5 to 22 fermions held together by an exponential well in two dimensions

N identical fermions move in the two-dimensional continuum at zero total momentum, with H = Σpᵢ²/2m + Σv(rᵢⱼ) over all pairs and v(r) = −12 exp(−r). Units are ħ = m = 1. They have three spin states. Bound the bottom E of the spectrum when these hold 2 + 2 + 1, 5 + 3 + 3, 8 + 7 + 2 or 15 + 5 + 2 particles.

Bounds are rounded outwards (lower ones down, upper ones up), with each boson energy in the summary rounded up. Gaps come from the printed numbers.

Pairs. At zero total momentum H is the sum over pairs of ap² + v with a = 2/N (Hall–Post), so an even pair is above that operator's lowest even level, and an odd pair above its lowest odd one (0 if there is none). Even pairs outnumber odd ones by at most Σ(column − row) over the Young diagram whose columns are the spin populations.
Stars. H is also half the sum, over each choice of a central particle, of the others moving independently around it in ap² + v with a = 1/(N − 1) (Lévy-Leblond). They must fill its levels by Pauli's rule. Let Fₙ be the sum of the lowest n states; labels such as 1p count the levels within a partial wave. A spin state with n particles then contributes [(N − n)Fₙ + nFₙ₋₁]/2.
Upper bounds come from determinants of oscillator orbitals, the lowest being exp(−r²/2s), filled in the order x, y, xx, xy, …. With Q quanta, their internal kinetic energy is (Q + (N − 1))/2s, and their potential energy is a sum of Talmi integrals Iₖ, the means of v in the densities r²ᵏ exp(−r²/2s). As v is concave in r², any tangent α + λr² lies above it, and that solvable problem bounds E from the same side (envelope theory).

N = 2 + 2 + 1. At a = 2/5 the even and odd levels are at least −6.350 and −3.473. The diagram gives 2, so at least 4 of the 10 pairs are odd, and E ≥ 6 × (−6.350) + 4 × (−3.473) ≥ −52.00. At a = 1/4 the lowest states are at or above −7.041 (1s) and −4.397 (1p ×2), so E ≥ 3 F₂ + 4 F₁ = 3 × (−11.438) + 4 × (−7.041) ≥ −62.48. The determinant has Q = 2 and ⟨H⟩ = 3/s + (23/4)I₀ + (7/2)I₁ + (3/4)I₂. At s = 0.165, I₀, I₁, … ≈ −7.45802, −5.80231, −4.79987, so ⟨H⟩ ≈ 18.1818 − 66.7916 and E ≤ −48.60. The tangent at r = 0.662 has α ≈ −8.239 and λ ≈ 4.675, so E ≤ 10α + 6√(10λ) ≤ −41.36.

N = 5 + 3 + 3. At a = 2/11 the even and odd levels are at least −7.472 and −4.995. The diagram gives −7, so at least 31 of the 55 pairs are odd, and E ≥ 24 × (−7.472) + 31 × (−4.995) ≥ −334.2. At a = 1/10 the lowest states are at or above −8.198 (1s), −6.038 (1p ×2), −4.821 (2s) and −4.449 (1d ×2), so E ≥ 3 F₅ + 2.5 F₄ + 8 F₃ + 3 F₂ = 3 × (−29.544) + 2.5 × (−25.095) + 8 × (−20.274) + 3 × (−14.236) ≥ −356.3. The determinant has Q = 10 and ⟨H⟩ = 10/s + 19I₀ + (205/8)I₁ + (7/4)I₂ + (69/8)I₃. At s = 0.102, I₀, I₁, … ≈ −8.2118, −6.7366, −5.8019, −5.1216, so ⟨H⟩ ≈ 98.04 − 382.98 and E ≤ −284.9. The tangent at r = 0.605 has α ≈ −8.535 and λ ≈ 5.416, so E ≤ 55α + 20√(22λ) ≤ −251.1.

N = 8 + 7 + 2. At a = 2/17 the even and odd levels are at least −8.011 and −5.766. The diagram gives −39, so on average at least 87.5 of the 136 pairs are odd, and E ≥ 48.5 × (−8.011) + 87.5 × (−5.766) ≥ −894. At a = 1/16 the lowest states are at or above −8.698 (1s), −6.777 (1p ×2), −5.650 (2s), −5.330 (1d ×2) and −4.530 (2p ×2), so E ≥ 4.5 F₈ + 9 F₇ + 3.5 F₆ + 7.5 F₂ + F₁ = 4.5 × (−47.622) + 9 × (−43.092) + 3.5 × (−38.562) + 7.5 × (−15.475) + 1 × (−8.698) ≥ −862. The determinant has Q = 26 and ⟨H⟩ = 21/s + ⟨V⟩. At s = 0.0856, ⟨H⟩ ≈ 245.3 − 925.1 and E ≤ −679. The tangent at r = 0.634 has α ≈ −8.383 and λ ≈ 5.020, so E ≤ 136α + 42√(34λ) ≤ −591.

N = 15 + 5 + 2. At a = 1/11 the even and odd levels are at least −8.305 and −6.194. The diagram gives −107, so at least 169 of the 231 pairs are odd, and E ≥ 62 × (−8.305) + 169 × (−6.194) ≥ −1562. At a = 1/21 the lowest states are at or above −8.960 (1s), −7.171 (1p ×2), −6.100 (2s), −5.809 (1d ×2), −5.032 (2p ×2), −4.697 (1f ×2), −4.278 (3s), −4.101 (2d ×2) and −3.761 (1g ×2), so E ≥ 3.5 F₁₅ + 7.5 F₁₄ + 8.5 F₅ + 2.5 F₄ + 10 F₂ + F₁ = 3.5 × (−80.480) + 7.5 × (−76.719) + 8.5 × (−35.211) + 2.5 × (−29.402) + 10 × (−16.131) + 1 × (−8.960) ≥ −1401. The determinant has Q = 47 and ⟨H⟩ = 34/s + ⟨V⟩. At s = 0.0798, ⟨H⟩ ≈ 426.1 − 1511.7 and E ≤ −1085. The tangent at r = 0.679 has α ≈ −8.152 and λ ≈ 4.481, so E ≤ 231α + 68√(44λ) ≤ −928.

Summary. The first bound puts every pair in the even level. The gap is between the best lower bound and the upper one, relative to the size of the lower bound.
N | no Pauli rule | parity | stars | upper bound | gap
2 + 2 + 1 | −63.50 | −52.00 | −62.48 | −48.60 | 6.5% (parity)
5 + 3 + 3 | −411.0 | −334.2 | −356.3 | −284.9 | 15% (parity)
8 + 7 + 2 | −1090 | −894 | −862 | −679 | 21% (stars)
15 + 5 + 2 | −1919 | −1562 | −1401 | −1085 | 23% (stars)
Subtracting the energy of a Gaussian state of as many bosons proves that antisymmetry costs at least −52.00 + 63.04 = 11.04 for N = 5, −334.2 + 409.2 = 75.0 for N = 11, −862 + 1086 = 224 for N = 17 and −1401 + 1913 = 512 for N = 22.